A wire network of nine cells at flux 1/5 per square

1 2 3 ·
4 5 5 ·
5 5 6 7
8 9 9 ·

Equal digits mark the unit squares of one cell, and thin wires follow the cells' outlines. With f = 1/5 flux quanta per square, bound the lowest eigenvalue λ of (−i d/ds − a)², where a is the vector potential along a wire and junctions are Kirchhoff. In a superconductor, λ sets the Little–Parks shift of Tc.

Bounds are rounded outwards (lower ones down, upper ones up). Percentages come from the printed bounds.

From the picture's lower left corner, the junctions are at A(1, 4), B(2, 4), C(0, 3), D(1, 3), E(2, 3), F(3, 3), G(0, 2), H(3, 2), I(0, 1), J(1, 1), K(2, 1), L(3, 1), M(1, 0). A ring of length P whose flux is δ from an integer costs at least (2πδ/P)². Share out each wire's kinetic energy among rings:

cells enclosed | wires | P | flux | level | share | share×level ≥
1 | AC AD CD | 4 | 1/5 | π²/100 | 1/2 | 0.0493
3 | BE BF EF | 4 | 1/5 | π²/100 | 1/2 | 0.0493
7 | HL HL′ | 4 | 1/5 | π²/100 | 1/2 | 0.0493
8 | IJ IM JM | 4 | 1/5 | π²/100 | 1/2 | 0.0493
9 | JK JM KL LM | 6 | 2/5 | 4π²/225 | 1/2 | 0.0877
6, 7 | HK HL′ KL | 6 | 2/5 | 4π²/225 | 1/2 | 0.0877
1, 2, 4 | AB AC BE CG DE DG | 8 | 3/5 | π²/100 | 1/2 | 0.0493
2, 3, 4, 5 | AB AD BF CD CG FH GI HK IJ JK | 12 | 7/5 | π²/225 | 1/2 | 0.0219
5, 6, 8, 9 | DE DG EF FH GI HL IM LM | 12 | 8/5 | π²/225 | 1/2 | 0.0219

No wire's shares may exceed 1 in all, and each wire collects share×level from every ring through it. The phase θ is for later.

wire | cells beside it | ℓ | θ = 2πf∫x dy | share used | cost per probability
AB | 2 | 1 | 0 | 1 | 0.0493 + 0.0219 = 0.0712
AC | 1 | 2 | 0 | 1 | 0.0493 + 0.0493 = 0.0986
AD | 1, 2 | 1 | −2π/5 | 1 | 0.0493 + 0.0219 = 0.0712
BE | 2, 3 | 1 | −4π/5 | 1 | 0.0493 + 0.0493 = 0.0986
BF | 3 | 2 | −6π/5 | 1 | 0.0493 + 0.0219 = 0.0712
CD | 1, 4 | 1 | 0 | 1 | 0.0493 + 0.0219 = 0.0712
CG | 4 | 1 | 0 | 1 | 0.0493 + 0.0219 = 0.0712
DE | 2, 5 | 1 | 0 | 1 | 0.0493 + 0.0219 = 0.0712
DG | 4, 5 | 2 | −2π/5 | 1 | 0.0493 + 0.0219 = 0.0712
EF | 3, 5 | 1 | 0 | 1 | 0.0493 + 0.0219 = 0.0712
FH | 5 | 1 | −6π/5 | 1 | 0.0219 + 0.0219 = 0.0438
GI | 5 | 1 | 0 | 1 | 0.0219 + 0.0219 = 0.0438
HK | 5, 6 | 2 | −4π/5 | 1 | 0.0877 + 0.0219 = 0.1096
HL | 6, 7 | 1 | −6π/5 | 1 | 0.0493 + 0.0219 = 0.0712
HL′ | 7 | 3 | −8π/5 | 1 | 0.0493 + 0.0877 = 0.1370
IJ | 5, 8 | 1 | 0 | 1 | 0.0493 + 0.0219 = 0.0712
IM | 8 | 2 | 0 | 1 | 0.0493 + 0.0219 = 0.0712
JK | 5, 9 | 1 | 0 | 1 | 0.0877 + 0.0219 = 0.1096
JM | 8, 9 | 1 | −2π/5 | 1 | 0.0493 + 0.0877 = 0.1370
KL | 6, 9 | 1 | 0 | 1 | 0.0877 + 0.0877 = 0.1754
LM | 9 | 3 | −6π/5 | 1 | 0.0877 + 0.0219 = 0.1096

The cheapest wire bounds the whole, so λ ≥ 0.0438, set by FH and GI. From above, London's trial state has constant modulus. If its phase winds (0, 0, 0, 0, 1, 0, 0, 0, 1) times around the cells, its loop currents 2πj obey Kirchhoff's equations, with lengths as resistances and winding − flux as the source:

4j₁ − j₂ − j₄ = −1/5
−j₁ + 4j₂ − j₃ − j₅ = −1/5
−j₂ + 4j₃ − j₅ = −1/5
−j₁ + 4j₄ − 2j₅ = −1/5
−j₂ − j₃ − 2j₄ + 10j₅ − 2j₆ − j₈ − j₉ = 1 − 4/5
−2j₅ + 4j₆ − j₇ − j₉ = −1/5
−j₆ + 4j₇ = −1/5
−j₅ + 4j₈ − j₉ = −1/5
−j₅ − j₆ − j₈ + 6j₉ = 1 − 2/5

Thus j ≈ (−0.0961, −0.0995, −0.0803, −0.0849, −0.0217, −0.0566, −0.0642, −0.0351, 0.0811), and Σj×(right side) ≈ 0.1477. Times 4π², over the total length 30, this gives λ ≤ 0.1944. The windings (0, 0, 0, 0, 1, 0, 0, 0, 0) give the next-lowest value, 0.2432.

Solving on each wire gives an exact count. The levels below k² number Σ⌊kℓ/π⌋ plus the negative pivots of the Hermitian matrix with diagonal Σ cot kℓ and off-diagonals −Σexp(iθ)/sin kℓ.

Here every kℓ is below π, so only the pivots count.

k | pivots, A to M | count
0.4251 | 5.30, 4.19, 4.87, 4.53, 3.69, 2.93, 2.89, 3.53, 3.22, 4.80, 3.46, 0.565, 0.0031 | 0
0.4252 | 5.29, 4.18, 4.87, 4.53, 3.69, 2.93, 2.89, 3.52, 3.22, 4.80, 3.46, 0.562, −0.0032 | 1

The count gives 0.180710 ≤ λ ≤ 0.180796. The rings reach 24% of that upper bound, and London's exceeds it by 7.5%.

The three methods at this and other fields:

flux f | rings' bound, best shares | λ | London's bound | windings
1/16 | 0.0293 | 0.0611 to 0.0612 | 0.0634 | (0, 0, 0, 0, 0, 0, 0, 0, 0)
1/8 | 0.0480 | 0.0782 to 0.0783 | 0.0792 | (0, 0, 0, 0, 1, 0, 0, 0, 0)
3/16 | 0.0685 | 0.166 to 0.167 | 0.183 | (0, 0, 0, 0, 1, 0, 0, 0, 1)
1/5 | 0.0438 | 0.180710 to 0.180796 | 0.195 | (0, 0, 0, 0, 1, 0, 0, 0, 1)
1/4 | 0.0797 | 0.219 to 0.220 | 0.293 | (0, 0, 0, 0, 2, 0, 0, 0, 1)
3/8 | 0.0710 | 0.271 to 0.272 | 0.402 | (0, 1, 0, 0, 2, 0, 0, 0, 1)
1/2 | 0.0846 | 0.298 to 0.299 | 0.460 | (0, 1, 0, 1, 2, 0, 1, 1, 1)